Bazley's bounds for a two-electron quantum dot, with screened Coulomb repulsion

Two electrons in ℝ² have H = ½(p₁² + p₂² + r₁² + r₂²) + V in oscillator units, with V = 100/(4r + r³) at distance r. E is the second level with relative angular momentum 4 (a singlet) and an unexcited centre of mass.

Bounds are rounded outwards (lower ones down, upper ones up). Gaps come from the printed numbers.

Write the state as f(r) times the free r⁴ exp(−r²/4). On f, H = 6 + K + V, and means ⟨…⟩ have the weight r⁹ exp(−r²/2). Here Krᵏ = k rᵏ − k(k + 8) rᵏ⁻², so Kr² = −20 + 2r² and Kr⁴ = −48r² + 4r⁴. ⟨Krᵏ⟩ = 0 and ⟨r⟩ = μ = (315/128)√(π/2) ≈ 3.084328 give ⟨r²⟩ = 10, ⟨r³⟩ = 11μ, ⟨r⁴⟩ = 120, ⟨r⁵⟩ = 143μ, ⟨r⁶⟩ = 1680, ⟨r⁷⟩ = 2145μ, ⟨r⁸⟩ = 26880, ⟨r⁹⟩ = 36465μ and ⟨r¹¹⟩ = 692835μ.

K has eigenfunctions f₀ = 1, f₁ = 1 − (1/10)r² and f₂ = 1 − (1/5)r² + (1/120)r⁴, at 0, 2 and 4, and ⟨f₁²⟩ = ⟨1 − (1/5)r² + (1/100)r⁴⟩ = 1 − 2 + 6/5 = 1/5 and ⟨f₂²⟩ = ⟨1 − (2/5)r² + (17/300)r⁴ − (1/300)r⁶ + (1/14400)r⁸⟩ = 1 − 4 + 34/5 − 28/5 + 28/15 = 1/15. If P projects on the first n, Schwarz's inequality gives Bazley's V ≥ P(PV⁻¹P)⁻¹P. K plus this smaller operator is an n × n matrix with all other levels untouched, so its levels are lower bounds. V⁻¹ = (4r + r³)/100 needs
⟨f₀|4r + r³|f₀⟩ = ⟨4r + r³⟩ = 4μ + 11μ = 15μ
⟨f₀|4r + r³|f₁⟩ = ⟨4r + (3/5)r³ − (1/10)r⁵⟩ = 4μ + (33/5)μ − (143/10)μ = −(37/10)μ
⟨f₁|4r + r³|f₁⟩ = ⟨4r + (1/5)r³ − (4/25)r⁵ + (1/100)r⁷⟩ = 4μ + (11/5)μ − (572/25)μ + (429/20)μ = (477/100)μ
⟨f₀|4r + r³|f₂⟩ = ⟨4r + (1/5)r³ − (1/6)r⁵ + (1/120)r⁷⟩ = 4μ + (11/5)μ − (143/6)μ + (143/8)μ = (29/120)μ
⟨f₁|4r + r³|f₂⟩ = ⟨4r − (1/5)r³ − (14/75)r⁵ + (1/40)r⁷ − (1/1200)r⁹⟩ = 4μ − (11/5)μ − (2002/75)μ + (429/8)μ − (2431/80)μ = −(1987/1200)μ
⟨f₂|4r + r³|f₂⟩ = ⟨4r − (3/5)r³ − (13/75)r⁵ + (13/300)r⁷ − (11/3600)r⁹ + (1/14400)r¹¹⟩ = (10829/4800)μ.
Normalized, V⁻¹ ≈ [[0.4626, −0.2552, 0.02887], [−0.2552, 0.7356, −0.4423], [0.02887, −0.4423, 1.044]], which is inverted before rounding.
For n = 2, inverting and adding K gives [[2.673, 0.927], [0.927, 3.681]], with second eigenvalue 3.177 + √(0.504² + 0.927²) ≈ 4.232. Merging all its eigenvalues, 2.122 and 4.232, with the untouched 4, 6, … leaves E − 6 ≥ 4.000.
For n = 3, inverting and adding K gives [[2.823, 1.251, 0.452], [1.251, 4.379, 0.973], [0.452, 0.973, 5.358]], with second eigenvalue 4.138 < 6, so E − 6 ≥ 4.137.

Rayleigh–Ritz in the same functions gives upper bounds. Here are the bounds on E − 6, with gaps relative to V's shift of this level, about 2.15.
n | lower | upper | gap
2 | 4.000 | 5.661 | 77%
3 | 4.137 | 4.165 | 1.3%
4 | 4.1476 | 4.1528 | 0.24%
8 | 4.150875 | 4.150907 | 0.0015%
16 | 4.150901397 | 4.150901409 | 5.6×10⁻⁷%
32 | 4.15090140711 | 4.15090140811 | 4.7×10⁻⁸%
Even functions miss the cusp f′(0)/f(0) = 25/9. Inner projections and Rayleigh–Ritz on 12 powers of r, odd ones included (70 ms), give 4.15090140783 ≤ E − 6 ≤ 4.15090140791. Altogether 10.15090140783 ≤ E ≤ 10.15090140791.